Ground state of a quantum tree with five Dirichlet ends

The wires are AB, BE, DG, CO of length 2; CF, EH, BO, DO, EO of length 3; AD, BC, AO of length 6. On each, the Hamiltonian is −d²/dx². At an end marked O, ψ = 0. At the vertices A to H, ψ is continuous and its outgoing slopes add up to zero. Bound the lowest level λ₁.

Bounds are rounded outwards (lower ones down, upper ones up), and the tabulated energies are rounded up. Gaps come from the printed bounds.

The total length is 41, and cutting CF, DG or EH would isolate a part from O, so rearrangement onto an interval with one free end gives λ₁ ≥ π²/6724 ≥ 0.00146.

The torsion function w solves −w″ = 1. Its vertex values, named after the vertices, obey Σ(own − neighbour's)/ℓ = Σℓ/2, summed over a vertex's wires, of lengths ℓ:

5A − 3B − D = 42
−3A + 9B − C − 3E = 39
−B + 6C − 2F = 33
−A + 6D − 3G = 33
−3B + 7E − 2H = 24
−2C + 2F = 9
−D + G = 2
−2E + 2H = 9

So (A, B, C, D, E, F, G, H) = (957, 792, 597, 813, 726, 768, 889, 897)/38.

wire | ℓ | w, with x from the first end | maximum | ∫w | ∫w²
AB | 2 | 957/38 − 89x/76 − x²/2 | 957/38 at A | 46.7 | 1093
AD | 6 | 957/38 + 45x/19 − x²/2 | 27.99 at x = 45/19 | 2997/19 | 4165
BC | 6 | 396/19 + 163x/76 − x²/2 | 23.14 at x = 163/76 | 4851/38 | 2740
BE | 2 | 396/19 + 5x/38 − x²/2 | 20.85 at x = 5/38 | 40.6 | 825
CF | 3 | 597/38 + 3x − x²/2 | 384/19 at F | 2133/38 | 1056
DG | 2 | 813/38 + 2x − x²/2 | 889/38 at G | 45.5 | 1034
EH | 3 | 363/19 + 3x − x²/2 | 897/38 at H | 1260/19 | 1471
AO | 6 | 957/38 − 91x/76 − x²/2 | 957/38 at A | 3555/38 | 1787
BO | 3 | 396/19 − 207x/38 − x²/2 | 396/19 at B | 33.5 | 483
CO | 2 | 597/38 − 521x/76 − x²/2 | 597/38 at C | 16.4 | 175
DO | 3 | 813/38 − 107x/19 − x²/2 | 813/38 at D | 1305/38 | 508
EO | 3 | 363/19 − 185x/38 − x²/2 | 363/19 at E | 30.9 | 410

For a positive function, the least value of −w″/w is a lower bound (Barta), so λ₁ ≥ 1/max w ≥ 0.03572. As a trial state, w gives λ₁ ≤ ∫w/∫w² ≈ 749.3/15747, at most 0.04759.

Grounding one more vertex (ψ = 0 there) gives a lowest level of at most λ₂. The new torsion function peaks at 17.49 for A, 942/49 for B, 26.60 for C, 22.11 for D, 24.19 for E, 27.37 for F, 22.75 for G and 26.29 for H. With A grounded it has B = 1386/139, C = 1806/139, D = 13, E = 1749/139, F = 4863/278, G = 15, H = 4749/278 and peaks at F, so Barta gives λ₂ ≥ 0.0571.

With more digits, the energy of w is 749.298/15747.4 ≈ 0.0475823, and its variance is 41/15747.4 − 0.0475823² ≈ 0.00033953. Temple's bound is 0.0475823 − 0.00033953/(0.0571 − 0.0475823), so λ₁ ≥ 0.01190, no better than Barta's 0.03572. Each further step solves −v″ = w and replaces w by v. The table gives its energy and variance, and Temple's bound both with λ₂ ≥ 0.0571 and with λ₂ ≥ 0.0771, which an exact count of levels proves.

step | upper | variance | lower, with 0.0571 | with 0.0771 | smaller gap/upper | time so far
1 | 0.0475824 | 0.00033953 | 0.01190 | 0.03607 | 24% | <1 ms
2 | 0.04696 | 6.4×10⁻⁶ | 0.04632 | 0.04674 | 0.47% | 3 ms
3 | 0.0468495 | 1.855×10⁻⁶ | 0.046668 | 0.046788 | 0.13% | 5 ms
4 | 0.0468112 | 6.74×10⁻⁷ | 0.046745 | 0.046788 | 0.050% | 7 ms